He₂³⁺ at a bond length of 8 in a trap, lowest πu state: a moment bootstrap for the energy, and which identities to add

An electron moves around two fixed nuclei on the z axis: A, of charge 2, at z = −4, and B, of charge 2, at z = 4. Its distances are a from A, b from B and r from the origin. A harmonic trap of frequency 1.5 is centred on the origin. E is the lowest level with angular momentum 1 about the z axis. In atomic units, without the constant Coulomb energy between A and B,
  H = −∇²/2 + V, with V = −2/a − 2/b + 9r²/8.
A large variational calculation gives E ≈ 2.77035 (computed). The task is to prove a lower bound without a basis set.

Use the prolate spheroidal coordinates λ = (a + b)/8 and μ = (a − b)/8, and let p = λ² − μ², so that λ ≥ 1, −1 ≤ μ ≤ 1 and V = 18(−1 + λ² + μ²) − λ/p. The lowest state is unique and has no nodes beyond those that its symmetry forces, so it is χ times a function of λ and μ that is even in μ, where χ = x + iy. As ∇²χ = 0, ∇²(χf) = χΔf, where Δf = ∇²f + 2∇χ·∇f/χ. Then
  |∇λ|² = (λ² − 1)/(16p), |∇μ|² = (1 − μ²)/(16p), ∇λ·∇μ = 0, Δλ = λ/(4p), Δμ = −μ/(4p).

Let ψ be the lowest state, ⟨X⟩ the mean of X with weight |ψ|², and g = ∇ ln(ψ/χ). For any function f, ⟨f(H − E)⟩ = 0, which after integrating by parts reads
  ⟨f|g|²/2 + f(V − E) − Δf/4⟩ = 0.
For any vector field Y, integrating by parts gives
  ⟨Y·g + div Y/2⟩ = 0,
where div includes the weight |χ|², so that div(h∇v) = ∇h·∇v + hΔv. Here Y and ∇f must stay bounded near the charges, have no jumps, and grow at most like a power, so that no boundary term is left. The bootstrap keeps a few of these identities, forgets that they come from a wave function, and allows any probability distribution of the configuration and of g that satisfies them. The bound is the lowest energy of any allowed distribution. An identity that this distribution already satisfies can't improve it alone. One that it violates may not either, if other distributions tie with it. To prove a bound, add the identities with multipliers, so that f and Y become sums. Completing the square in g gives
  ⟨f(V − E) − Δf/4 + div Y/2 − |Y|²/(2f)⟩ ≤ 0, provided that f ≥ 0.
So if the function in these brackets is nowhere negative with E₀ in place of E, then (E − E₀)⟨f⟩ ≥ 0, and E ≥ E₀. “Proved” means that this was verified rigorously for all configurations by Bernstein subdivision. Proved bounds are rounded down, and the gaps and their percentages come from the bounds and E as printed. Limits are for ε → 0⁺, and a vanishing probability can still add to a mean that is large there. The distributions are rounded, so they meet even the kept identities only to within about 3% of their terms.

Each round scans a list of 26 simple identities for single additions, taking each f with its matching Y. It also looks for groups, by adding all the identities up to some degree and, if they gain, dropping the least useful in turn. It sets aside additions that gain too little, are numerically doubtful, or would bring more than 6 new identities or 17 in all. Of the rest it keeps the one with the largest estimate of ln(old gap/new gap)/(n + 1), even if another has a better bound. Here n is the number of identities added, and the gap is to the computed E. Any other additions shown are picked afterwards, and only if their bounds are worse and don't nearly tie. The tests on the distributions also come afterwards, and play no part in the choice.

Start with (1) and (2):
  (1) f = 1: ⟨|g|²⟩/2 + 18⟨−1 + λ² + μ²⟩ − ⟨λ/p⟩ − E = 0.
  (2) Y = ∇λ: ⟨∇λ·g⟩ + ⟨λ/p⟩/8 = 0.
With f = 1 and Y = 25∇λ, E ≥ 2.03 is proved, which leaves a gap of 0.74 to the computed E.
The allowed distribution with the lowest energy is about this one (computed), which no wave function has:
  probability 1 at λ = 1.04, μ = 0 (in the midplane), with g = −25∇λ

Round 1. Some of the candidate identities, tested on this distribution with E = 2.03:
  (3) f = μ²: ⟨μ²|g|²⟩/2 − ⟨(1 − μ²)/p⟩/32 + ⟨μ²/p⟩/8 − ⟨λμ²/p⟩ + 18⟨μ²(−1 + λ² + μ²)⟩ − E⟨μ²⟩ = 0.
    Here the left side is 0 − 0.0289 + 0 + 0 + 0 + 0 ≈ −0.0289.
  (4) Y = μ²∇λ: ⟨μ²∇λ·g⟩ + ⟨λμ²/p⟩/8 = 0.
    Here the left side is 0 + 0 ≈ 0.00.
  (5) Y = μ∇μ: ⟨μ∇μ·g⟩ + ⟨1/p⟩/32 − 5⟨μ²/p⟩/32 = 0.
    Here the left side is 0 + 0.0289 + 0 ≈ 0.0289.
  (6) f = λ: ⟨λ|g|²⟩/2 − ⟨λ/p⟩/16 − ⟨λ²/p⟩ + 18⟨λ(−1 + λ² + μ²)⟩ − E⟨λ⟩ = 0.
    Here the left side is 1.53 − 0.06 − 1.00 + 1.53 − 2.11 ≈ −0.11.
  (7) Y = λ∇λ: ⟨λ∇λ·g⟩ + 5⟨λ²/p⟩/32 − ⟨1/p⟩/32 = 0.
    Here the left side is −0.123 + 0.156 − 0.029 ≈ 0.004.
Adding identities to those kept so far would give (computed):
  (3) and (4): E ≥ 2.07
  (5): E ≥ 2.50
  (6) and (7): E ≥ 2.09
Keep (5). With f = 1 and Y = 25∇λ + 16μ∇μ, E ≥ 2.5 is proved, which leaves a gap of 0.27.
The allowed distribution with the lowest energy is about this one (computed), which no wave function has:
  probability 0.981 at λ = 1.041, μ = 0 (in the midplane), with g = −25∇λ
  probability 0.019 at λ = 1.041, μ = 1 (on the axis, 0.16 from B), with g = −25∇λ − 16∇μ

Round 2. Some of the candidate identities, tested on this distribution with E = 2.5:
  (7) as above.
    Here the left side is −0.154 + 0.192 − 0.035 ≈ 0.003.
  (3) as above.
    Here the left side is 0.371 − 0.028 + 0.028 − 0.236 + 0.371 − 0.048 ≈ 0.458.
  (4) as above.
    Here the left side is −0.0297 + 0.0295 ≈ −0.0002.
  (6) as above.
    Here the left side is 1.93 − 0.07 − 1.23 + 1.92 − 2.60 ≈ −0.05.
  (8) Y = μ⁵∇μ: ⟨μ⁵∇μ·g⟩ + 5⟨μ⁴/p⟩/32 − 9⟨μ⁶/p⟩/32 = 0.
    Here the left side is 0 + 0.0355 − 0.0639 ≈ −0.0284.
Adding identities to those kept so far would give (computed):
  (7): E ≥ 2.570
  (3) and (4): E ≥ 2.701
  (6) and (7): E ≥ 2.570
  (4): no gain (meaning under about 1% of what is left to gain)
  (8): E ≥ 2.711
Keep (8). With f = 1 and Y = 25∇λ + (23.3μ − 8μ⁵)∇μ, E ≥ 2.71 is proved, which leaves a gap of 0.060.
The allowed distribution with the lowest energy is about this one (computed), which no wave function has:
  probability 0.79 at λ = 1.041, μ = 0 (in the midplane), with g = −25∇λ
  probability 0.21 at λ = 1.041, μ = 0.31 (2.9 from B), with g = −25∇λ − 7.2∇μ

Round 3. Some of the candidate identities, tested on this distribution with E = 2.71:
  (4) as above.
    Here the left side is −0.00267 + 0.00266 ≈ −0.00001.
  (7) as above.
    Here the left side is −0.128 + 0.159 − 0.029 ≈ 0.002.
  (3) as above.
    Here the left side is 0.0633 − 0.0288 + 0.0026 − 0.0213 + 0.0653 − 0.0547 ≈ 0.0264.
Adding identities to those kept so far would give (computed):
  (4): no gain
  (7): E ≥ 2.7697
  (3) and (4): no gain
Keep (7). With f = 1 and Y = (0.4716 + 23.85λ)∇λ + (23.342μ − 7.1μ⁵)∇μ, E ≥ 2.76962 is proved, which leaves a gap of 0.00073.
The allowed distribution with the lowest energy is about this one (computed), which no wave function has:
  probability 0.612 at λ = 1.059, μ = 0 (in the midplane), with g = −25.7∇λ
  probability 0.19 at λ = 1, μ = 0 (between A and B, in the midplane), with g = −24.3∇λ
  probability 0.12 at λ = 1, μ = 0.31 (between A and B, 2.8 from B), with g = −24.3∇λ − 7.2∇μ
  probability 0.078 at λ = 1.063, μ = 0.31 (3.0 from B), with g = −25.8∇λ − 7.2∇μ

Round 4. Some of the candidate identities, tested on this distribution with E = 2.76962:
  (6) as above.
    Here the left side is 1.98 − 0.06 − 1.02 + 1.96 − 2.88 ≈ −0.02.
  (3) as above.
    Here the left side is 0.0489 − 0.0289 + 0.0025 − 0.0205 + 0.0505 − 0.0527 ≈ −0.0002.
  (4) as above.
    Here the left side is −0.00152 + 0.00256 ≈ 0.00104.
  (9) Y = μ³∇μ: ⟨μ³∇μ·g⟩ + 3⟨μ²/p⟩/32 − 7⟨μ⁴/p⟩/32 = 0.
    Here the left side is −0.00252 + 0.00188 − 0.00042 ≈ −0.00106.
  (10) f = λ²: ⟨λ²|g|²⟩/2 − ⟨(λ² − 1)/p⟩/32 − ⟨λ²/p⟩/8 − ⟨λ³/p⟩ + 18⟨λ²(−1 + λ² + μ²)⟩ − E⟨λ²⟩ = 0.
    Here the left side is 2.08 − 0.002 − 0.13 − 1.06 + 2.07 − 3.00 ≈ −0.04.
  (11) Y = λ²∇λ: ⟨λ²∇λ·g⟩ + 3⟨λ³/p⟩/16 − ⟨λ/p⟩/16 = 0.
    Here the left side is −0.137 + 0.199 − 0.061 ≈ 0.001.
Adding identities to those kept so far would give (computed):
  (6): no gain
  (3) and (4): E ≥ 2.76991
  (9): E ≥ 2.76995
  (10) and (11): no gain
Keep (9). With f = 1 and Y = (0.4714 + 23.85λ)∇λ + (23.3526μ − 0.5μ³ − 6.54μ⁵)∇μ, E ≥ 2.76993 is proved, which leaves a gap of 0.00042.
The allowed distribution with the lowest energy is about this one (computed), which no wave function has:
  probability 0.3599 at λ = 1.06, μ = 0.24 (3.3 from B), with g = −25.8∇λ − 5.6∇μ
  probability 0.32 at λ = 1, μ = 0 (between A and B, in the midplane), with g = −24.3∇λ
  probability 0.32 at λ = 1.059, μ = 0 (in the midplane), with g = −25.7∇λ
  probability 0.0001 at λ = 1.1, μ = 1 (on the axis, 0.40 from B), with g = −26.7∇λ − 16.3∇μ

Round 5. Some of the candidate identities, tested on this distribution with E = 2.76993:
  (12) f = λ³: ⟨λ³|g|²⟩/2 + 3⟨λ/p⟩/32 − 9⟨λ³/p⟩/32 − ⟨λ⁴/p⟩ − 18⟨λ³⟩ + 18⟨λ⁵⟩ + 18⟨λ³μ²⟩ − E⟨λ³⟩ = 0.
    Here the left side is 2.3 + 0.09 − 0.3 − 1.1 − 20.3 + 22.1 + 0.4 − 3.1 ≈ 0.09.
  (13) Y = λ³∇λ: ⟨λ³∇λ·g⟩ + 7⟨λ⁴/p⟩/32 − 3⟨λ²/p⟩/32 = 0.
    Here the left side is −0.146 + 0.242 − 0.096 ≈ 0.000.
  (6) as above.
    Here the left side is 2.01 − 0.06 − 1.02 + 1.99 − 2.88 ≈ 0.04.
  (14) f = μ⁶: ⟨μ⁶|g|²⟩/2 − 15⟨μ⁴(1 − μ²)/p⟩/32 + 3⟨μ⁶/p⟩/8 − ⟨λμ⁶/p⟩ + 18⟨μ⁶(−1 + λ² + μ²)⟩ − E⟨μ⁶⟩ = 0.
    Here the left side is 0.00245 − 0.00049 + 0.00020 − 0.00059 + 0.00240 − 0.00047 ≈ 0.00350.
  (15) Y = μ⁶∇λ: ⟨μ⁶∇λ·g⟩ + ⟨λμ⁶/p⟩/8 = 0.
    Here the left side is −0.000180 + 0.000074 ≈ −0.000106.
  (16) Y = λμ∇μ: ⟨λμ∇μ·g⟩ + ⟨λ/p⟩/32 − 5⟨λμ²/p⟩/32 = 0.
    Here the left side is −0.0283 + 0.0306 − 0.0033 ≈ −0.0010.
Adding identities to those kept so far would give (computed):
  (12) and (13): no gain
  (6): no gain
  (14) and (15): E ≥ 2.77029
  (16): no gain
Keep (14) and (15). Leaving one of them out would give, for example (computed):
  (14) alone: no gain
With f = 1 + 0.41μ⁶ and Y = (0.47319 + 23.848λ + 10μ⁶)∇λ + (23.365μ − 0.67μ³ + 1.32μ⁵)∇μ, E ≥ 2.770287 is proved, which leaves a gap of 0.000063.
The allowed distribution with the lowest energy is about this one (computed), which no wave function has:
  probability 0.589994 at λ = 1.062, μ = 0.1 (3.8 from B), with g = −25.8∇λ − 2.3∇μ
  probability 0.31 at λ = 1, μ = 0.1 (between A and B, 3.6 from B), with g = −24.3∇λ − 2.3∇μ
  probability 0.1 at λ = 1.043, μ = 0.32 (2.9 from B), with g = −25.3∇λ − 7.5∇μ
  probability 0.000006 at λ = 1.037, μ = 1 (on the axis, 0.15 from B), with g = −25∇λ − 17∇μ

Round 6. Some of the candidate identities, tested on this distribution with E = 2.770287:
  (3) as above.
    Here the left side is 0.0502 − 0.0289 + 0.0024 − 0.0197 + 0.0504 − 0.0533 ≈ 0.0011.
  (10) as above.
    Here the left side is 2.10 − 0.002 − 0.13 − 1.06 + 2.08 − 3.00 ≈ −0.01.
  (17) Y = λμ²∇λ: ⟨λμ²∇λ·g⟩ + 5⟨λ²μ²/p⟩/32 − ⟨μ²/p⟩/32 = 0.
    Here the left side is −0.00267 + 0.00320 − 0.00059 ≈ −0.00006.
  (12) as above.
    Here the left side is 2.2 + 0.09 − 0.3 − 1.1 − 20.3 + 22.1 + 0.4 − 3.1 ≈ −0.01.
  (18) Y = λμ⁴∇λ: ⟨λμ⁴∇λ·g⟩ + 5⟨λ²μ⁴/p⟩/32 − ⟨μ⁴/p⟩/32 = 0.
    Here the left side is −0.000175 + 0.000208 − 0.000038 ≈ −0.000005.
  (11) as above.
    Here the left side is −0.138 + 0.199 − 0.061 ≈ 0.000.
  (19) f = μ⁴: ⟨μ⁴|g|²⟩/2 − 3⟨μ²(1 − μ²)/p⟩/16 + ⟨μ⁴/p⟩/4 − ⟨λμ⁴/p⟩ + 18⟨μ⁴(−1 + λ² + μ²)⟩ − E⟨μ⁴⟩ = 0.
    Here the left side is 0.00382 − 0.00331 + 0.00031 − 0.00128 + 0.00386 − 0.00317 ≈ 0.00023.
  (4) as above.
    Here the left side is −0.00254 + 0.00246 ≈ −0.00008.
  (6) as above.
    Here the left side is 1.99 − 0.06 − 1.02 + 1.97 − 2.88 ≈ 0.00.
Adding identities to those kept so far would give (computed):
  (10) and (11): E ≥ 2.770295
  (3), (10), (12), (17), (18) and (19): E ≥ 2.770340
  (3) and (4): E ≥ 2.770292
  (6): no gain
Keep (3), (10), (12), (17), (18) and (19). Leaving one of them out would give, for example (computed):
  (3), (10), (12), (17) and (18) alone: E ≥ 2.770298
  (3), (10), (12), (17) and (19) alone: E ≥ 2.770297
With f = 1 − 0.00238λ² + 0.1247μ² + 0.0007λ³ − 0.989μ⁴ + 0.011μ⁶ and Y = (0.54167 + 23.738λ + 3λμ² − 24λμ⁴ + 0.25μ⁶)∇λ + (23.44889μ + 0.323μ³ − 23.8μ⁵)∇μ, E ≥ 2.7703389 is proved, which leaves a gap of 0.000011.
One more round was tried, but did not end in a better proved bound.

With 14 identities, the gap is 0.0015% of the first one.